Cutting a C₁₄H₁₄ non-Kekulé diradical with one hexagon into fragments: lower bounds in the extended Hubbard model

The molecule is C₁₄H₁₄, with the SMILES [CH2]c1c(C=C)cc(C=C)c([CH2])c1C=C. Its 14 carbons, numbered in that order, have one π orbital each, and the 14 bonds are 1–2–3–4–5, 6–7–8–9, 10–11, 12–13–14, 2–12, 3–6, 7–10 and 10–12. The Hamiltonian is H = −t Σ hᵢⱼ + U Σ nᵢ↑nᵢ↓ + V Σ (nᵢ − 1)(nⱼ − 1), where hᵢⱼ = Σσ (c†ᵢσ cⱼσ + h.c.) hops along a bond. Here t = 1, U = 4 and V = 1 on the bonds, so energies are in units of t.

We bound E₀, the lowest energy of this finite lattice model with 14 π electrons, using interacting pieces of at most six atoms.

Bounds are rounded outwards (lower ones down, upper ones up). Gaps and percentages come from the printed numbers.

From above, the best determinant found, with Sᶻ = 1, gives −7.932 and a matrix-product state of bond dimension 200 gives E₀ ≤ −9.196, with a hopping energy of −14.4. For a lower bound, put xᵢ = nᵢ − 1 and qᵢ = xᵢ²/2. Since Σxᵢ = 0, the on-site terms equal 4Σqᵢ. If H is cut into pieces, E₀ is at least the sum of their lowest eigenvalues, each taken over all electron numbers N and spins S (Anderson's bound).

Start with the bonds. Each term is shared equally among those of the 14 pieces that contain it. Like pieces share a row.

piece | how many | N, S | energy ≥
−h₁₂ + 4q₁ + (4/3)q₂ + x₁x₂ | 2 | 2, 0 | −1.3334
−h₂₃ + (4/3)(q₂ + q₃) + x₂x₃ | 4 | 2, 0 | −1.8403
−h₃₄ + (4/3)q₃ + 2q₄ + x₃x₄ | 5 | 2, 0 | −1.6943
−h₄₅ + 2q₄ + 4q₅ + x₄x₅ | 3 | 2, 0 | −1.2361

So E₀ ≥ −2×1.3334 − 4×1.8403 − 5×1.6943 − 3×1.2361 = −22.2078. The pieces' ground states disagree: ⟨q₂⟩ is 0.154 in {1, 2} but 0.229 in {2, 12} (the symmetry-averaged trial state has 0.154). Moving a little of a term to the piece where it contributes the higher energy raises the sum.

The next table tunes the shares, then adds a free-electron piece that spans the whole graph (its minimum is −Σ|one-electron levels|), and then lets overlapping pieces trade terms Sᵢ·Sⱼ, xᵢxⱼ and longer hops that cancel in the sum. A piece that lies inside a larger one is dropped. A linking piece is a bond that those rings miss, with its neighbours if that makes at most six.

pieces | how many | atoms in each | equal | tuned | free piece | trades | gap/hopping energy | seconds
bonds | 14 | 2 | −22.21 | −21.87 | −14.76 | −14.76 | 39% | 1.8
stars (an atom and its neighbours) | 9 | 3–4 | −12.35 | −10.46 | −10.46 | −10.45 | 8.7% | 2.4
connected triples | 19 | 3 | −14.51 | −12.49 | −11.99 | −11.93 | 19% | 3.8
hexagons with linking pieces | 6 | 4–6 | −11.81 | −10.23 | −10.23 | −10.16 | 6.7% | 13
connected sets of four | 31 | 4 | −14.59 | −10.46 | −10.46 | −10.37 | 8.2% | 14
bonds with all their neighbours | 9 | 5–6 | −12.63 | −10.13 | −10.13 | −9.94 | 5.2% | 22

For the bonds with all their neighbours, the three steps remove 73%, 0% and 6% of the equal shares' gap.

Here is a whole certificate on the bonds with all their neighbours, with the shares from the column “tuned” rounded. Copies are images under the symmetry (1↔11, 2↔10, 3↔7, 4↔8, 5↔9). A piece's slack is its mean in the symmetry-averaged trial state less its bound.

piece | copies | N, S | energy ≥ | slack
−0.5(h₁₂ + h₂₃) − 0.3h₂,₁₂ − 0.1h₃₄ − 0.2h₃₆ + 2.1q₁ + 2q₂ + 1.45q₃ + 0.05q₄ + 0.1q₆ − 0.1q₁₂ + 0.55x₁x₂ + 0.45x₂x₃ + 0.1x₂x₁₂ + 0.25x₃x₄ + 0.2x₃x₆ | 2 | 6, 0 | −1.117 | 0.118
−0.5h₁₂ − 0.25h₂₃ − 0.45h₂,₁₂ − 0.1(h₁₀,₁₂ + h₁₂,₁₃) + 1.9q₁ + 1.85q₂ − 0.1q₃ + 0.05(q₁₀ + q₁₃) + 1.4q₁₂ + 0.45x₁x₂ + 0.1x₂x₃ + 0.4x₂x₁₂ + 0.25(x₁₀x₁₂ + x₁₂x₁₃) | 2 | 4, 0 or 8, 0 | −0.958 | 0.110
−0.2h₂₃ − 0.85h₃₄ − 0.25h₃₆ − h₄₅ + 1.7q₃ + 3.9q₄ + 4q₅ + 0.25q₆ + 0.3x₂x₃ + 0.6x₃x₄ + 0.35x₃x₆ + x₄x₅ | 2 | 4, 0 or 6, 0 | −1.753 | 0.115
−0.05(h₂₃ + h₃₄) − 0.3h₃₆ − 0.25h₆₇ + 0.05(q₂ + q₄) + 0.8q₃ + 1.65q₆ + 0.15q₇ + 0.15(x₂x₃ + x₃x₄) + 0.25x₃x₆ + 0.2x₆x₇ | 2 | 5, 1/2 | −0.476 | 0.101
−0.15(h₂,₁₂ + h₁₀,₁₂) − 0.8h₁₂,₁₃ − h₁₃,₁₄ + 0.05(q₂ + q₁₀) + 1.4q₁₂ + 3.9q₁₃ + 4q₁₄ + 0.25(x₂x₁₂ + x₁₀x₁₂) + 0.5x₁₂x₁₃ + x₁₃x₁₄ | 1 | 4, 0 or 6, 0 | −1.580 | 0.103

So E₀ ≥ −2×1.117 − 2×0.958 − 2×1.753 − 2×0.476 − 1.580 = −10.188. The slacks of all copies add up to 0.991, which is this certificate's gap up to rounding, and 24% of that lies in the piece on {1, 2, 3, 4, 6, 12} and its image. The best entry in the table of all the cuts gives −9.94 ≤ E₀ ≤ −9.196.